Temple and Schur bounds for Cu₄Ni as an edge-capped square

Sites 1, 2, 3, 4 are Cu²⁺ (s = 1/2); site 5 is Ni²⁺ (s = 1). H = Σ J Sᵢ·Sⱼ over 6 bonds (model values, cm⁻¹):
J = 40 on 1–5, 2–5
J = 10 on 1–2, 1–4, 2–3, 3–4
Bound E(S), the lowest energy of total spin S, and find the ground state's spin.

Bounds are rounded outwards (lower ones down, upper ones up), and the squared elements w and the terms of Schur's sum are rounded up. Errors and differences come from the printed numbers.

With S(…) summing spins, H is H₀ = 10 S₁·S₂ + 40 S(1,2)·S₅ + 10 S₃·S₄ plus V = 10 S₁·S₄ + 10 S₂·S₃. If S(1,2), S(1,2,5) and S(3,4) have spins a, b and c, H₀ has Kambe's levels ε = −15 a(a+1) + 20 b(b+1) + 5 c(c+1) − 55. Piece by piece,
  10 S₁·S₄ ≥ −10×(1/2)×(1/2 + 1) = −7.5
  10 S₂·S₃ ≥ −10×(1/2)×(1/2 + 1) = −7.5
So V ≥ −7.5 − 7.5 = −15.

By Weyl, a sector's nth level is at least its nth ε − 15; ρ is this bound for n = 2. Its first Kambe state has ⟨H⟩ = η ≥ E, where each bond of V adds J × projection factors × the dot product of the groups it joins. V's squared elements w to other states follow from 6j symbols, and only nonzero ones are listed. Temple gives E ≥ η − Σw/(ρ − η) if η < ρ. The Schur complement gives E ≥ L if L < ρ and Σ w/(ε − 15 − L) ≤ η − L.

S = 0, 3 multiplets: (a, b, c) = (1, 0, 0) at ε = −85, (1, 1, 1) at −35, (0, 1, 1) at −5.
  η = −85 + 0 + 0 = −85, and ρ = −50.
  To (0, 1, 1) at −5: w = (10 + 10)²×1/16 = 25
  Temple: E ≥ −85 − 25/35 ≥ −85.715.
  Schur: L = −85.383 works, as 25/65.383 ≤ 0.38237 ≤ 0.383.

S = 1, 6 multiplets: (a, b, c) = (1, 0, 1) at ε = −75, (1, 1, 0) at −45, (1, 1, 1) at −35, (0, 1, 0) at −15, …
  η = −75 + 0 + 0 = −75, and ρ = −60.
  To (1, 1, 1) at −35: w = (10 + 10)²×1/12 < 33.34
  To (0, 1, 0) at −15: w = (10 + 10)²×1/48 < 8.334
  Temple: E ≥ −75 − 41.674/15 ≥ −77.779.
  Schur: L = −76.441 works, as 33.34/26.441 + 8.334/46.441 ≤ 1.261 + 0.1795 = 1.4405 ≤ 1.441.

Diagonalization certifies −85.3113 ≤ E(0) ≤ −85.3112. Errors from that upper end, relative to η − E ≈ −85 + 85.3112 = 0.3112, with Schur and Ritz keeping the lowest Kambe states exactly:
  Weyl: ≥ −100 (4720%)
  Temple: ≥ −85.715 (130%)
  1 to 2 states: ≥ −85.383 (23%), ≤ −85 (100%)
Second-order perturbation theory, −85 − 25/80 ≈ −85.3125, is too low by 0.42% of η − E.

For other spins Weyl gives E(2) ≥ −50 from (1, 1, 1), E(3) ≥ 30 from (1, 2, 1). So S = 0 is lowest, by between −76.441 + 85.3112 = 8.8702 and −75 + 85.3113 = 10.3113 cm⁻¹.